Quenched free energy of a disordered monomer–dimer gas on a ladder

Dimers cover bonds of an infinite two-leg ladder without sharing sites. A step adds a rung, with weight u for a dimer on it, and x for each dimer from it to the next rung. Steps are independently of type A with x = 3 or B with x = 1, equally likely, and u = 2 throughout. Bound γ = lim ⟨ln Z⟩/N = −βf per step.

Bounds are rounded outwards (lower ones down, upper ones up), as are the least and greatest ratios below. Gaps come from the printed numbers.

The state is the number of dimers that reach forward, 0, 1 or 2. From the old state (row) to the new (column), the transfer matrices are A = [3 6 9; 1 3 0; 1 0 0] and B = [3 2 1; 1 1 0; 1 0 0].

By Jensen, averaging Z itself bounds γ from above: (1/2)A + (1/2)B = [3 4 5; 1 2 0; 1 0 0] has the characteristic polynomial λ³ − 5λ² − 3λ + 10 and top eigenvalue 5.2073, so γ ≤ 1.6501. Multiplying each type's matrix by some c > 0 only adds ⟨ln c⟩ to γ, but can improve this annealed bound (Morita). Annealing shifts the types' frequencies to 0.609 and 0.391, and c = (5, 8) counters that. It gives [39 46 53; 13 23 0; 13 0 0]/2, with eigenvalue 32.1154, and subtracting (1/2) ln 5 + (1/2) ln 8 leaves γ ≤ 1.6249. Such weights on runs of 2, 3 and 4 steps give 1.624515, 1.6244850 and 1.6244832. From below, ln Z is convex in the entries' logarithms, so each entry may be replaced by its geometric mean: [3 3.4641 3; 1 1.7321 0; 1 0 0] has eigenvalue 4.7695, and γ ≥ 1.5622.

End the product of matrices with the column e = (4, 1, 1), which doesn't change γ. A step M after the k steps W multiplies Z by a weighted mean of the ratios of WMe's components to We's, whatever came earlier. So the mean logarithms of the least and greatest ratio bound γ.
k = 0: Ae = (27, 7, 4): 4 to 7; Be = (15, 5, 4): 15/4 to 5. So (1/2) ln 4 + (1/2) ln(15/4) ≤ γ ≤ (1/2) ln 7 + (1/2) ln 5, or 1.354 ≤ γ ≤ 1.778.
k = 1: AAe = (159, 48, 27): 53/9 to 48/7; ABe = (111, 30, 15): 15/4 to 30/7; BAe = (99, 34, 27): 33/5 to 34/5; BBe = (59, 20, 15): 15/4 to 4. So (1/4) ln(53/9) + (1/2) ln(15/4) + (1/4) ln(33/5) ≤ γ ≤ (1/4) ln(48/7) + (1/4) ln(30/7) + (1/4) ln(34/5) + (1/4) ln 4, or 1.575 ≤ γ ≤ 1.671.
k = 2: AAAe = (1008, 303, 159): 53/9 to 336/53; AABe = (648, 201, 111): 216/53 to 67/16; ABAe = (744, 201, 99): 33/5 to 248/37; ABBe = (432, 119, 59): 144/37 to 119/30; BAAe = (600, 207, 159): 53/9 to 207/34; BABe = (408, 141, 111): 37/9 to 141/34; BBAe = (392, 133, 99): 33/5 to 133/20; BBBe = (232, 79, 59): 232/59 to 79/20. So 1.608 ≤ γ ≤ 1.633.
k = 3: AAAAe = (6273, 1917, 1008): 697/112 to 336/53; AAABe = (4149, 1251, 648): 216/53 to 417/101; AABAe = (4329, 1347, 744): 481/72 to 248/37; AABBe = (2541, 789, 432): 144/37 to 263/67; ABAAe = (4473, 1221, 600): 6.012 to 407/67; ABABe = (3069, 831, 408): 136/33 to 277/67; ABBAe = (2865, 791, 392): 955/144 to 113/17; ABBBe = (1701, 469, 232): 232/59 to 67/17; BAAAe = (3789, 1311, 1008): 6.315 to 336/53; BAABe = (2457, 849, 648): 216/53 to 283/69; BABAe = (2733, 945, 744): 911/136 to 248/37; BABBe = (1593, 551, 432): 144/37 to 551/141; BBAAe = (2373, 807, 600): 339/56 to 807/133; BBABe = (1617, 549, 408): 136/33 to 549/133; BBBAe = (1541, 525, 392): 6.642 to 525/79; BBBBe = (913, 311, 232): 232/59 to 311/79. The unrounded ratios give 1.6219 ≤ γ ≤ 1.6271.

Gaps are relative to the plain annealed bound's excess over the last row's midpoint, 0.0256.
k | sequences | γ ≥ | γ ≤ | gap | time
3 | 16 | 1.6219 | 1.6271 | 20% | <0.01 s
4 | 32 | 1.6235 | 1.6249 | 5.5% | <0.01 s
5 | 64 | 1.62434 | 1.62463 | 1.1% | <0.01 s
6 | 128 | 1.624432 | 1.624506 | 0.29% | <0.01 s
7 | 256 | 1.624475 | 1.624492 | 0.066% | <0.01 s
8 | 512 | 1.6244802 | 1.6244843 | 0.016% | <0.01 s
10 | 2,048 | 1.62448284 | 1.62448308 | 0.00094% | 0.01 s

The periodic chain AB = [24 12 3; 6 5 1; 3 2 1] grows at 1.6598 per step, above γ. Long pure stretches, with eigenvalues 6.2702 and 3.9354, give 1.6029, below γ.